A Landau-level droplet of six spin-polarized fermions at L = 31 with Coulomb repulsion: bounds from smaller clusters

Six spin-polarized fermions in the plane are restricted to one Landau level, with orbitals of angular momentum 0, 1, 2, … and total angular momentum L = 31, which leaves 136 states. A pair of relative angular momentum m (odd) has the energy V_m = (2m − 1)!!/(2m)!!, which is 1/r in the lowest level, scaled. Bound the least interaction energy E.

Bounds are rounded outwards (lower ones down, upper ones up), the certificate's constant down, and the first term of each S(x) up. Gaps come from the printed numbers.

The energy is Σ V_m n_m, where n_m ≥ 0 is the mean number of pairs with that m, so conditions on the n_m bound it from below. The m of the 15 pairs sum to 6/2 times the part of L that isn't in the centre of mass, so Σ m n_m ≤ 6·31/2 = 93, a mean m ≤ 31/5. The optimum, on the convex hull of V_m, is n₅ = 6 and n₇ = 9, with V₅ = 63/256 and V₇ = 429/2048, so E ≥ 6·(63/256) + 9·(429/2048) → 3.36.

The guiding-centre structure factor at wave number √x is a mean square. Averaged over directions, that says S(x) = 3 exp(x/2) + Σ n_m L_m(x) ≥ 0, with Laguerre's L_m. With the first term rounded up, that optimum has S(0.6) ≈ 4.05 + 6·(−0.534) + 9·(−0.504) ≈ −3.7. Imposing it at 19 points up to x = 5 gives 3.75, at n₃ ≈ 8.10, n₉ ≈ 3.61 and n₁₁ ≈ 3.29 (rounded afterwards). The rounded certificate is V_m ≥ 0.4065 − 0.0204 m + 0.111 L_m(0.6) for m = 1, 3, …, 31, so E ≥ 15·0.4065 − 0.0204·93 − 0.111·4.05 ≥ 3.75.

Clusters give another bound. Let e_k(M) be the least energy of k particles with angular momentum M. Any k of the six have the same energy per pair as the whole, and a mean internal M ≤ 31(k − 1)/5, so the lower convex hull of e_k over all M ≤ 31 bounds that energy. Only M near the mean are listed, but the hull also takes in the others, bounded by diagonalization or by the hull for k − 1.
k = 3, mean M ≤ 62/5: for M = 8 to 17, e₃ ≥ 0.9651, 0.8085, 0.8085, 0.7785, 0.6986, 0.6986, 0.6823, 0.6234, 0.6234, 0.6117. The hull rests on M = 12 and 15, so E ≥ (15/3)·[(13/15)·0.6986 + (2/15)·0.6234] ≥ 3.44.
k = 4, mean M ≤ 93/5: for M = 14 to 23, e₄ ≥ 1.6933, 1.6933, 1.6519, 1.6131, 1.4733, 1.4733, 1.4423, 1.4038, 1.3289, 1.3289. The hull rests on M = 18 and 22, so E ≥ (15/6)·[(17/20)·1.4733 + (3/20)·1.3289] ≥ 3.62.
k = 5, mean M ≤ 124/5: for M = 20 to 29, e₅ ≥ 2.8624, 2.8624, 2.7417, 2.7221, 2.6774, 2.5357, 2.5227, 2.4924, 2.4533, 2.4124. The hull rests on M = 20 and 25, so E ≥ (15/10)·[(1/25)·2.8624 + (24/25)·2.5357] ≥ 3.82.

From above, the best single configuration, in the orbitals 1, 4, 5, 6, 7, 8, has n₁, n₃, …, n₁₅ ≈ 3.28, 2.16, 2.78, 2.02, 1.64, 1.71, 1.02, 0.39 and, from all its unrounded n_m, E ≤ 4.23. Diagonalization gives 2.14, 3.14, 3.07, 2.43, 1.58, 1.07, 0.74, 0.45 and E ≤ 4.03.
bound | largest matrix | E ≥ | gap/4.03 | time
pairs | 1 | 3.36 | 17% | –
pairs and S(x) | 1 | 3.75 | 6.9% | 5 ms
k = 3 | 24 | 3.44 | 15% | 10 ms
k = 4 | 136 | 3.62 | 10% | 50 ms
k = 5 | 221 | 3.82 | 5.2% | 70 ms

For L = 28 to 33, the best of these methods, rerun at each L, put E in [4.05, 4.29], [3.97, 4.17], [3.90, 4.03], [3.82, 4.03], [3.75, 3.99], [3.69, 3.86].